A Landau-level droplet of four spin-polarized fermions at L = 12 with Gaussian repulsion: bounds from smaller clusters

Four spin-polarized fermions in the plane are restricted to one Landau level, with orbitals of angular momentum 0, 1, 2, … and total angular momentum L = 12, which leaves 9 states. A pair of relative angular momentum m (odd) has the energy V_m = (3/4)^m, as for a Gaussian potential in the lowest level. Bound the least interaction energy E.

Bounds are rounded outwards (lower ones down, upper ones up), the certificate's constant down, and the first term of each S(x) up. Gaps come from the printed numbers.

The energy is Σ V_m n_m, where n_m ≥ 0 is the mean number of pairs with that m, so conditions on the n_m bound it from below. The m of the 6 pairs sum to 4/2 times the part of L that isn't in the centre of mass, so Σ m n_m ≤ 4·12/2 = 24, a mean m ≤ 4. The optimum, on the convex hull of V_m, is n₃ = 3 and n₅ = 3, with V₃ = 27/64 and V₅ = 243/1024, so E ≥ 3·(27/64) + 3·(243/1024) → 1.97.

The guiding-centre structure factor at wave number √x is a mean square. Averaged over directions, that says S(x) = 2 exp(x/2) + Σ n_m L_m(x) ≥ 0, with Laguerre's L_m. With the first term rounded up, that optimum has S(0.8) ≈ 2.99 + 3·(−0.525) + 3·(−0.571) ≈ −0.3. Imposing it at 19 points up to x = 5 gives 2.04, at n₁ ≈ 0.439, n₃ ≈ 2.12 and n₅ ≈ 3.44 (rounded afterwards). The rounded certificate is V_m ≥ 0.7921 − 0.087 m + 0.21 L_m(0.8) for m = 1, 3, …, 11, so E ≥ 6·0.7921 − 0.087·24 − 0.21·2.99 ≥ 2.03. The unrounded certificate, which isn't printed, proves the stronger 2.04.

Clusters give another bound. Let e_k(M) be the least energy of k particles with angular momentum M. Any k of the four have the same energy per pair as the whole, and a mean internal M ≤ 12(k − 1)/3, so the lower convex hull of e_k over all M ≤ 12 bounds that energy. Only M near the mean are listed, but the hull also takes in the others, bounded by diagonalization or by the hull for k − 1.
k = 3, mean M ≤ 8: for M = 3 to 12, e₃ ≥ 2.0039, 2.0039, 1.6463, 1.3463, 1.3463, 1.178, 0.9, 0.9, 0.8222, 0.6023. The one internal state at M = 6 has (9 V₁ + 30 V₃ + 9 V₅)/16. The hull rests on M = 6 and 9, so E ≥ (6/3)·[(1/3)·1.3463 + (2/3)·0.9] ≥ 2.09.

From above, the best single configuration, in the orbitals 0, 3, 4, 5, has n₁, n₃, …, n₁₁ ≈ 1.91, 1.89, 0.72, 0.98, 0.49, 0 and, from all its unrounded n_m, E ≤ 2.58. Diagonalization gives 1.35, 2.24, 1.07, 0.84, 0.45, 0.06 and E ≤ 2.36.
bound | largest matrix | E ≥ | gap/2.36 | time
pairs | 1 | 1.97 | 17% | –
pairs and S(x) | 1 | 2.04 | 14% | 1 ms
k = 3 | 12 | 2.09 | 11% | 20 ms

For L = 9 to 14, the best of these methods, rerun at each L, put E in [2.69, 2.92], [2.49, 2.62], [2.29, 2.62], [2.09, 2.36], [1.89, 2.19], [1.73, 1.93]. So it falls strictly on reaching L = 10, where the lowest state can't be a centre-of-mass excitation.